A parabolic quantum dot with Rashba coupling in a magnetic field

An electron in the continuum plane has H = ½π² + 18r² + 2(σ_xπ_y − σ_yπ_x) + σ_z, with π = p + 1.75(−y, x) for a field B = 3.5, Pauli matrices σ and ħ = m = e = 1. Enclose E, the lowest level with J = L_z + σ_z/2 = 1/2.

Bounds, including intermediate ones, are rounded outwards (lower ones down, upper ones up). Relative gaps and percentages come from the printed numbers.

The Fock–Darwin frequencies are Ω = √(36 + 3.0625) = 6.25 and Ω ± B/2 = 8 and 4.5. With n₊ and n₋ circular quanta, L_z = n₊ − n₋ and the energy is 6.25 + 8n₊ + 4.5n₋ + σ_z. The coupling raises n₊ while turning ↑ to ↓, with the squared element (2·8)²(n₊ + 1)/6.25 = 40.96(n₊ + 1), and raises n₋ while turning ↓ to ↑, with 12.96(n₋ + 1). The sector is a chain with energies aᵢ and bonds bᵢ from i to i + 1:
i | n₊, n₋, spin | aᵢ | bᵢ²
0 | 0, 0, ↑ | 7.25 | 40.96
1 | 1, 0, ↓ | 13.25 | 12.96
2 | 1, 1, ↑ | 19.75 | 81.92
3 | 2, 1, ↓ | 25.75 | 25.92
4 | 2, 2, ↑ | 32.25 | 122.88
5 | 3, 2, ↓ | 38.25 | 38.88
6 | 3, 3, ↑ | 44.75 | 163.84
7 | 4, 3, ↓ | 50.75 | 51.84

Read as a gauge field, the coupling costs 4, and the diamagnetic inequality gives H ≥ 6 − 4 − 1 = 1. Completing a square on each mode instead leaves 6.25 + 1 − 5.12 for ↑ and 6.25 − 1 − 2.88 for ↓, so H ≥ 2.13.

Cutting the chain gives upper bounds. For lower bounds, Cauchy–Schwarz trades each bond b of the tail for shifts −w and −b²/w of its two sites. If the tail then stays above ε, there are at most as many levels below ε as negative pivots dᵢ = aᵢ − ε − bᵢ²/dᵢ₊₁.

Keep 3 sites, with w alternating between 3.8 and 1.1 from b₂ on. Site 3 becomes 25.75 − 1.1 − 81.92/3.8 ≥ 3.092, and site 4 becomes 32.25 − 3.8 − 25.92/1.1 ≥ 4.886. Every two sites these rise by 1.7 and 0.72. At ε = 2.881:
  d₂ = 16.869 − 3.8 ≈ 13.069
  d₁ = 10.369 − 12.96/13.069 ≈ 9.3773
  d₀ = 4.369 − 40.96/9.3773 ≈ 0.0010
With no negative pivots, E ≥ 2.881. The plain cut at ε = 2.951 has
  d₂ = 16.799
  d₁ = 10.299 − 12.96/16.799 ≈ 9.52753
  d₀ = 4.299 − 40.96/9.52753 ≈ −0.00012
With one negative pivot, E ≤ 2.951.

Keep 6 sites, with w alternating between 1.1 and 3.7 from b₅ on. Site 6 becomes 44.75 − 3.7 − 38.88/1.1 ≥ 5.704545, and site 7 becomes 50.75 − 1.1 − 163.84/3.7 ≥ 5.368918. Every two sites these rise by 0.72 and 1.4. At ε = 2.882920:
  d₅ = 35.36708 − 1.1 ≈ 34.26708
  d₄ = 29.36708 − 122.88/34.26708 ≈ 25.781131
  d₃ = 22.86708 − 25.92/25.781131 ≈ 21.8616935
  d₂ = 16.86708 − 81.92/21.8616935 ≈ 13.1198863
  d₁ = 10.36708 − 12.96/13.1198863 ≈ 9.37926656
  d₀ = 4.36708 − 40.96/9.37926656 ≈ 0.00000079
With no negative pivots, E ≥ 2.882920. The plain cut at ε = 2.882938 has
  d₅ = 35.367062
  d₄ = 29.367062 − 122.88/35.367062 ≈ 25.8926428
  d₃ = 22.867062 − 25.92/25.8926428 ≈ 21.86600544
  d₂ = 16.867062 − 81.92/21.86600544 ≈ 13.12060725
  d₁ = 10.367062 − 12.96/13.12060725 ≈ 9.37930284
  d₀ = 4.367062 − 40.96/9.37930284 ≈ −0.00000032
With one negative pivot, E ≤ 2.882938.

In exact arithmetic, with gaps relative to the oscillator energy 6.25:
sites | first w | lower | upper | relative gap | seconds
1 | 4.4 | 2.8 | 7.3 | 0.72 | 0.03
2 | 1.1 | 2.84 | 3.19 | 0.056 | 0.04
3 | 3.8 | 2.881 | 2.951 | 0.011 | 0.04
4 | 1.1 | 2.8825 | 2.8868 | 6.9e-4 | 0.04
5 | 3.6 | 2.88291 | 2.88341 | 8.0e-5 | 0.04
6 | 1.1 | 2.882920 | 2.882938 | 2.9e-6 | 0.04
8 | 1.1 | 2.882921929 | 2.882921964 | 5.6e-9 | 0.04

The eigenstate's weights on sites 0 to 5 are about 0.6636, 0.3090, 0.0232, 0.0040, 1.6e-4 and 1.6e-5 (uncertified). They give ⟨σ_z⟩ ≈ 0.374. Second-order perturbation theory from site 0 gives 7.25 − 40.96/6 ≈ 0.423, which is below the best lower bound by 39% of 6.25.

The lowest level at six values of J:
J | without the coupling | lower | upper
3/2 | 15.25 | 8.39486 | 8.39487
1/2 | 7.25 | 2.88292 | 2.88293
−1/2 | 5.25 | 2.97738 | 2.97739
−3/2 | 9.75 | 6.14926 | 6.14927
−5/2 | 14.25 | 9.59727 | 9.59728
−7/2 | 18.75 | 13.19625 | 13.19626
Of these, J = 1/2 is the lowest. Any other J has n₊ ≥ 2 or n₋ ≥ 4, so its quanta carry at least 16. Completing squares with a share 0.55 of that energy absorbs the coupling, and leaves at least 6.25 + 0.45·16 + min(1 − 5.12/0.55, −1 − 2.88/0.55) ≥ 5.140, so J = 1/2 is the ground state.